Hydrogen in a lens-shaped cavity and an electric field

Hard paraboloids keep an electron to r + z < 3 and r − z < 4, with H = −½∇² − 1/r + z, in atomic units. Enclose E, the lowest level with L_z = 2, in the 3D continuum.

Bounds are rounded outwards (lower ones down, upper ones up), as are the least and greatest ratios before they are added. Gaps come from the printed numbers.

The cavity runs from z = −2 to 1.5, so the free atom gives E ≥ −1/18 − 2.

With ξ = r + z, η = r − z and ψ = (x + iy)² f(ξ)g(η), r(H − ε)ψ/ψ = α(ξ) + β(η) − 1, where
  αf = −ξf″ − 3f′ + (0.25ξ² − ½εξ)f,
  βg = −ηg″ − 3g′ + (−0.25η² − ½εη)g.
For positive f and g that vanish at the wall, min α + min β ≥ 1 proves E ≥ ε, and max α + max β ≤ 1 proves E ≤ ε, since (H − ε)ψ/ψ then has one sign (Barta). Put ξ = 3t in f and η = 4t in g, with derivatives in t from now on. When a quotient's numerator and denominator are expanded in t^j(1 − t)^(n − j), it is a weighted mean of the ratios of their coefficients.

At ε = 1.3:
  6αf = −2t f″ − 6f′ − (11.7t − 13.5t²)f, and a finite α needs f″(1) = −3f′(1),
  f = (1 − t)(7 − 6t − t² + 3t³ − t⁴) = 7 − 13t + 5t² + 4t³ − 4t⁴ + t⁵,
  α = (78 − 83.9t + 42.7t² + 0.7t³ − 48.6t⁴ + 52.2t⁵ − 13.5t⁶)/[6(7 − 6t − t² + 3t³ − t⁴)],
  with ratios 78/42 ≈ 1.8571, 384.1/216 ≈ 1.7782, 793.2/444 ≈ 1.7865, 892.5/474 ≈ 1.8829, 540.7/282 ≈ 1.9174, 176.4/90 ≈ 1.9600, 27.6/12 ≈ 2.3000.
  βg = −0.25t g″ − 0.75g′ − (2.6t + 4t²)g, and a finite β needs g″(1) = −3g′(1),
  g = (1 − t)(4 + 6t + 4t² − 4t³ − 9t⁴ + 5t⁵) = 4 + 2t − 2t² − 8t³ − 5t⁴ + 14t⁵ − 5t⁶,
  β = (−1.5 − 7.9t + 0.9t² + 28.1t³ − 65.6t⁴ + 39.4t⁵ + 23t⁶ − 20t⁷)/(4 + 6t + 4t² − 4t³ − 9t⁴ + 5t⁵),
  with ratios −1.5/4 ≈ −0.3750, −18.4/34 ≈ −0.5412, −78/124 ≈ −0.6290, −138.4/246 ≈ −0.5626, −154.7/275 ≈ −0.5625, −129.8/168 ≈ −0.7726, −36/51 ≈ −0.7059, −3.6/6 ≈ −0.6000.
Since 1.778 − 0.773 > 1, E ≥ 1.3.

At ε = 1.6:
  αf = −(1/3)t f″ − f′ − (2.4t − 2.25t²)f,
  f = (1 − t)(7 − 6t + t³) = 7 − 13t + 6t² + t³ − t⁴,
  α = (13 − 19.8t + 22.15t² − 13.5t³ − 2.4t⁴ + 2.25t⁵)/(7 − 6t + t³),
  with ratios 13/7 ≈ 1.857, 45.2/29 ≈ 1.559, 72.95/46 ≈ 1.586, 64.15/35 ≈ 1.833, 22.85/13 ≈ 1.758, 1.7/2 ≈ 0.850.
  βg = −0.25t g″ − 0.75g′ − (3.2t + 4t²)g,
  g = (1 − t)(3 + 7t + 4t² − 2t³ − 11t⁴ + 4t⁵ + t⁶) = 3 + 4t − 3t² − 6t³ − 9t⁴ + 15t⁵ − 3t⁶ − t⁷,
  β = (−3 − 6.6t − 8.9t² + 38.7t³ − 61.35t⁴ + 27.45t⁵ + 31.2t⁶ − 19.2t⁷ − 4t⁸)/(3 + 7t + 4t² − 2t³ − 11t⁴ + 4t⁵ + t⁶),
  with ratios −3/3 ≈ −1.000, −30.6/31 ≈ −0.987, −139.1/137 ≈ −1.015, −321.3/337 ≈ −0.953, −442.35/494 ≈ −0.895, −407.95/433 ≈ −0.942, −223.65/218 ≈ −1.026, −49.95/57 ≈ −0.876, −5.7/6 ≈ −0.950.
Since 1.86 − 0.87 < 1, E ≤ 1.6.

Polynomials fitted to flatten α and β do better, and are checked exactly. Numerical solutions guide the fits and each ε. The ranges are taken at ε ≈ E, and gaps are relative to the rise 1.49 above the free level. Degree 2 gave no enclosure.
degree | range of α | range of β | lower | upper | relative gap | seconds
3 | 0.32 | 1.1 | 1.0 | 2.5 | 1.0 | 0.2
4 | 0.23 | 0.72 | 1.18 | 1.81 | 0.42 | 0.1
6 | 0.0029 | 0.011 | 1.4270 | 1.4353 | 0.0056 | 0.1
8 | 7.3e-5 | 0.0016 | 1.4307 | 1.4318 | 7.4e-4 | 0.2
11 | 8.8e-8 | 3.8e-6 | 1.4312502 | 1.4312527 | 1.7e-6 | 0.2
15 | 5.0e-12 | 1.6e-9 | 1.43125143072 | 1.43125143171 | 6.6e-10 | 0.3
α and β approach the separation constants 1.768 and −0.768 (uncertified).

Varying the coefficient of z:
coefficient of z | lower | upper
−1 | 2.076104 | 2.076105
0 | 1.840314 | 1.840315
1 | 1.431251 | 1.431252
2 | 0.866682 | 0.866683
E is concave in that coefficient, so at 1 the chords give −0.57 ≤ ⟨z⟩ ≤ −0.40.